Completing the square for H₄³⁺ as a trigonal pyramid

Nuclei 1–3 (charge 1) are at height z = 0, 1.8 from the z axis, at azimuths 0°, 120° and 240°; nucleus 4 (charge 1) is at (0,0,2.4). They are held fixed. An electron in ℝ³, at distances r₁, …, r₄ from them, has H = −½Δ − 1/r₁ − 1/r₂ − 1/r₃ − 1/r₄ in atomic units. We bound its ground energy E from below by an inequality that holds point by point.

Bounds are rounded outwards (lower ones down, upper ones up), and the proved floor on W also leaves a small margin. Gaps, and the percentages of them closed, come from the printed numbers.

For any real vector field F, ‖∇ψ + Fψ‖² ≥ 0 shows that E is at least the infimum of W = V + ½div F − ½|F|², V being H's potential. With unit vectors uᵢ pointing away from the nuclei, div uᵢ = 2/rᵢ. So F = u₁ + u₂ + u₃ + u₄ cancels V exactly, but reaches |F| = 4 far away and proves only E ≥ −8.

The point group C₃v makes the sites within {1–3} equivalent. The distances are
site | to 1 | to 2 | to 3 | to 4
1 | 0 | 3.12 | 3.12 | 3
4 | 3 | 3 | 3 | 0

Keep those cusps but let F = Σ fᵢuᵢ weaken with tᵢ = rᵢ/(rᵢ + 2.5). Then V + ½div F = Σ [(fᵢ − Zᵢ)/rᵢ + ½uᵢ·∇fᵢ], Zᵢ being the charges. Tuning the coefficients, and then searching among round ones nearby, gives
f₁ = 1 − 1.7t₁ − 2t₁² + t₁(t₂+t₃) + 1.1t₁t₄,
f₄ = 1 − 1.7t₄ − 2.1t₄² + 1.1t₄(t₁+t₂+t₃),
and the others by symmetry. Far away every t is 1, so Σ fᵢ = 3×0.4 + 0.5 = 1.7 and W = −1.445. At some nearer points, in floating point, with W from the two rounded columns before it:
point | all tᵢ | all fᵢ | V + ½div F | ½F² | W
centroid | 0.43 0.43 0.43 0.42 | 0.47 0.47 0.47 0.52 | −1.777 | 0.003 | −1.780
midway 1–4 | 0.38 0.52 0.52 0.38 | 0.62 0.26 0.26 0.65 | −1.590 | 0.092 | −1.682
midway 1–2 | 0.38 0.38 0.52 0.51 | 0.61 0.61 0.27 0.32 | −1.574 | 0.116 | −1.690
2.5 beyond 1, seen from the centroid | 0.50 0.68 0.68 0.68 | 0.70 0.22 0.22 0.27 | −0.574 | 0.962 | −1.536
2.5 beyond 4, seen from the centroid | 0.68 0.68 0.68 0.50 | 0.22 0.22 0.22 0.74 | −0.579 | 0.934 | −1.513
At a nucleus W stays finite, but can depend on the direction of approach: −1.67 ± 0.05 at 1 and −1.67 ± 0.11 at 4. The lowest value that a search finds is −1.7805, at the distances 0.76, 3.1, 3.1, 3.6 from the nuclei. Points prove nothing between them, so interval arithmetic covers space, up to symmetry, with about 30000 boxes, and proves W ≥ −1.782 in all of them and beyond. Hence E ≥ −1.782.

W is concave in the coefficients, so tuning them is a convex problem. The proved floors below come from unrounded coefficients, tuned with a penalty on their size and a margin far away to spare boxes; the last column is the optimum without those, on sample points and uncertified. If ten million boxes give no proof, the penalty is raised, and the table counts only the last try. Gaps are measured from the top of −1.7172 ≤ E ≤ −1.7154, which 17 Sturmian shells give in 1.9 s.
terms in fᵢ | coefficients | E ≥ | gap/(−E) | boxes | time | optimum
tᵢ | 2 | −2.89 | 68% | 1000 | 0.3 s | −2.86
up to tᵢ² | 4 | −2.89 | 68% | 1000 | 0.2 s | −2.85
up to tᵢ⁴ | 8 | −1.93 | 13% | 40000 | 0.2 s | −1.92
up to tᵢ², tᵢtⱼ | 7 | −1.772 | 3.3% | 70000 | 0.6 s | −1.770
up to tᵢ³, tᵢtⱼ | 9 | −1.768 | 3.1% | 90000 | 1.0 s | −1.767
up to tᵢ⁴, tᵢtⱼ, tᵢ²tⱼ, tᵢtⱼ² | 17 | −1.761 | 2.7% | 500000 | 2.3 s | −1.760

From the optimum −2.85, two more powers of tᵢ close 82% of the gap, and the products tᵢtⱼ instead close 95%. In the second row, 73% of the optimum's Lagrange multipliers sit within 0.125 of {1–3}, where W swings over −2.48 ± 0.37 with the direction. With the products that swing is ± 0.08. Leaving out one product and its symmetric partners lowers the optimum −1.770 to −2.225 for t₁t₄ (3 apart) and −1.881 for t₁t₂ (3.12 apart).